Order of two Bloch levels at k = (0, 0, 1) in a face-centred orthorhombic lattice with space group F222

A particle in the infinite continuum has H = −∇² + V, with

V = 8 C₁ − 8 C₂
C₁ = cos x cos y cos z
C₂ = sin 3x sin y sin z

The coordinates are the phases bᵢ·r of the conventional cell's reciprocal basis, so ∇² = ∂x² + 0.75∂y² + 1.25∂z², with energies in units of ħ²b₁²/2m. Reciprocal vectors G = (h, j, l) have integer entries that are all even or all odd, and |G|² = h² + 0.75j² + 1.25l².

At Bloch vector k = (0, 0, 1), sector A is even under (x, y, z) → (−x, −y, z) and (−x, y, −z). Sector B is even under (−x, −y, z), and odd under (−x, y, −z). Bound their lowest levels, E_A and E_B, and Δ = E_B − E_A.

Bounds are rounded outwards (lower ones down, upper ones up). Percentages, and bounds on Δ for this V, come from the printed numbers.

Term by term V ≥ −(8×1 + 8×1) = −16, and subdividing the cell proves V ≥ v = −8.01.

Sector A has symmetrized waves of kinetic energy 1.25, 1.75, 4.25, …, of which nine are needed.

function | kinetic energy t | mean square
f₁ = cos z | 1.25 | 1/2
f₂ = cos x cos y | 1.75 | 1/4
f₃ = cos 2y cos z | 4.25 | 1/4
f₄ = cos 2x cos z | 5.25 | 1/4
f₅ = cos x cos y cos 2z | 6.75 | 1/8
f₆ = cos 2x cos 2y cos z | 8.25 | 1/8
f₇ = sin 2x sin 2y sin z | 8.25 | 1/8
f₈ = sin 3x sin y sin 2z | 14.75 | 1/8
f₉ = sin 4x sin 2y sin z | 20.25 | 1/8

C₁f₁ = (1/2) f₂ + (1/2) f₅
C₂f₁ = (1/2) f₈
Vf₁ = 4 f₂ + 4 f₅ − 4 f₈
C₁f₂ = (1/4) f₁ + (1/4) f₃ + (1/4) f₄ + (1/4) f₆
C₂f₂ = (1/4) f₇ + (1/4) f₉
Vf₂ = 2 f₁ + 2 f₃ + 2 f₄ + 2 f₆ − 2 f₇ − 2 f₉

So f₁ has energy θ = 1.25, and squared couplings (after normalization) w₂ = 4²/2 = 8, w₅ = 4²/4 = 4 and w₈ = 4²/4 = 4. Orthogonal to f₁ and f₂, H ≥ t + v ≥ 4.25 − 8.01 = −3.76. So E = −5.18 is a lower bound if the Schur complement of H − E on f₁ and f₂ is nonnegative. Each other function lowers that by at most the product of its couplings over t + v − E, which leaves 1/2 × [[a, b], [b, c]], with
a = 6.43 − 4/3.92 − 4/11.92 ≥ 5.074
c = 3.465 − 2/1.42 − 2/2.42 − 2/5.42 − 1/17.42 ≥ 0.803
b = 2
As a > 0 and ac ≥ b², E_A ≥ −5.18. From above, f₁ + u f₂ has energy (1.25 + 4 u + 0.875 u²)/(1 + 0.5 u²), and u = −1.3 gives E_A ≤ −1.33.

Sector B starts at t = 1.25, 1.75, 4.25, …, of which nine are needed.

function | t | mean square
g₁ = sin z | 1.25 | 1/2
g₂ = cos 2y sin z | 4.25 | 1/4
g₃ = cos x cos y sin 2z | 6.75 | 1/8
g₄ = sin 2x sin 2y cos z | 8.25 | 1/8
g₅ = sin 3x sin y | 9.75 | 1/4
g₆ = sin 3x sin y cos 2z | 14.75 | 1/8
g₇ = sin 4x sin 2y cos z | 20.25 | 1/8
g₈ = cos 6x sin z | 37.25 | 1/4
g₉ = cos 6x cos 2y sin z | 40.25 | 1/8

C₁g₁ = (1/2) g₃
C₂g₁ = (1/2) g₅ − (1/2) g₆
Vg₁ = 4 g₃ − 4 g₅ + 4 g₆
C₁g₅ = (1/4) g₄ + (1/4) g₇
C₂g₅ = (1/4) g₁ − (1/4) g₂ − (1/4) g₈ + (1/4) g₉
Vg₅ = −2 g₁ + 2 g₂ + 2 g₄ + 2 g₇ + 2 g₈ − 2 g₉

Here θ = 1.25, and w₃ = 4²/4 = 4, w₅ = 4²/2 = 8 and w₆ = 4²/4 = 4. Keeping g₁ and g₅, with E = −6.27 below 1.75 − 8.01:
a = 7.52 − 4/5.01 − 4/13.01 ≥ 6.414
c = 8.01 − 2/2.51 − 1/6.51 − 1/18.51 − 2/35.51 − 1/38.51 ≥ 6.923
b = −2
As a > 0 and ac ≥ b², E_B ≥ −6.27. From above, g₁ + u g₅ has energy (1.25 − 4 u + 4.875 u²)/(1 + 0.5 u²), and u = 0.43 gives E_B ≤ 0.40.

So far −4.94 ≤ Δ ≤ 5.58, which leaves the order open. Now let P project on a sector's n functions of least kinetic energy, listed above or not. Ritz's upper bound ignores the rest. Schur's lower bound keeps the couplings to them, but lowers V to −8.01 among them. Aronszajn's lowers W = V + 8.01 ≥ 0 to WP(PWP)⁻¹PW, and also bounds the second level, which Temple's inequality needs.

sector | n | Ritz (upper) | Schur | Aronszajn | Temple | (upper − best lower)/splitting | time
A | 1 | 1.25 | −7.32 | −6.32 | no bound | 354% | 3 ms
A | 3 | −1.66 | −4.46 | −3.76 | no bound | 98% | 2 ms
A | 7 | −2.39 | −3.22 | −3.05 | −4.20 | 31% | 2 ms
A | 17 | −2.700 | −2.783 | −2.775 | −2.970 | 3.5% | 3 ms
A | 38 | −2.7509 | −2.7580 | −2.7577 | −2.7932 | 0.32% | 5 ms
A | 84 | −2.75632 | −2.75671 | −2.75670 | −2.76017 | 0.018% | 12 ms
A | 185 | −2.7566548 | −2.7566572 | −2.7566572 | −2.7566947 | 0.00011% | 44 ms
B | 1 | 1.25 | −6.27 | −6.27 | no bound | 351% | 2 ms
B | 3 | 1.25 | −3.75 | −3.13 | no bound | 205% | 2 ms
B | 7 | 0.39 | −2.25 | −1.48 | no bound | 87% | 2 ms
B | 17 | −0.52 | −0.69 | −0.66 | −6.53 | 6.5% | 3 ms
B | 38 | −0.587 | −0.624 | −0.621 | −2.424 | 1.6% | 5 ms
B | 84 | −0.6146 | −0.6163 | −0.6162 | −0.7312 | 0.075% | 12 ms
B | 185 | −0.615939 | −0.616015 | −0.616013 | −0.625798 | 0.0035% | 47 ms
B | 311 | −0.61600754 | −0.61600785 | −0.61600788 | −0.61606764 | 1.4×10⁻⁵% | 0.1 s

Hence 2.14064695 ≤ Δ ≤ 2.14064966, and A is lower. Among all the levels at this k (uncertified), E_A is band 1 and E_B is band 3.

First-order perturbation theory gives Δ = 0, missing the splitting. Second order gives 1.25 − 8/0.5 − 4/5.5 − 4/13.5 ≈ −15.774 for A, which is provably too low, by about 608% of |Δ|. For B it gives 1.25 − 4/5.5 − 8/8.5 − 4/13.5 ≈ −0.715, which is provably too low, by about 4.6% of |Δ|.

By Hellmann–Feynman, ⟨C⟩ is a level's slope in that term's amplitude. Every term has mean 0 in f₁ and g₁. The means in the converged states are uncertified, and the last column is proved.

term | mean in state A | in state B | Δ without the term
C₁ | −0.62 | −0.17 | [−0.989, −0.988]
C₂ | 0.04 | 0.27 | [2.98, 2.99]

Removing C₁ reverses the order.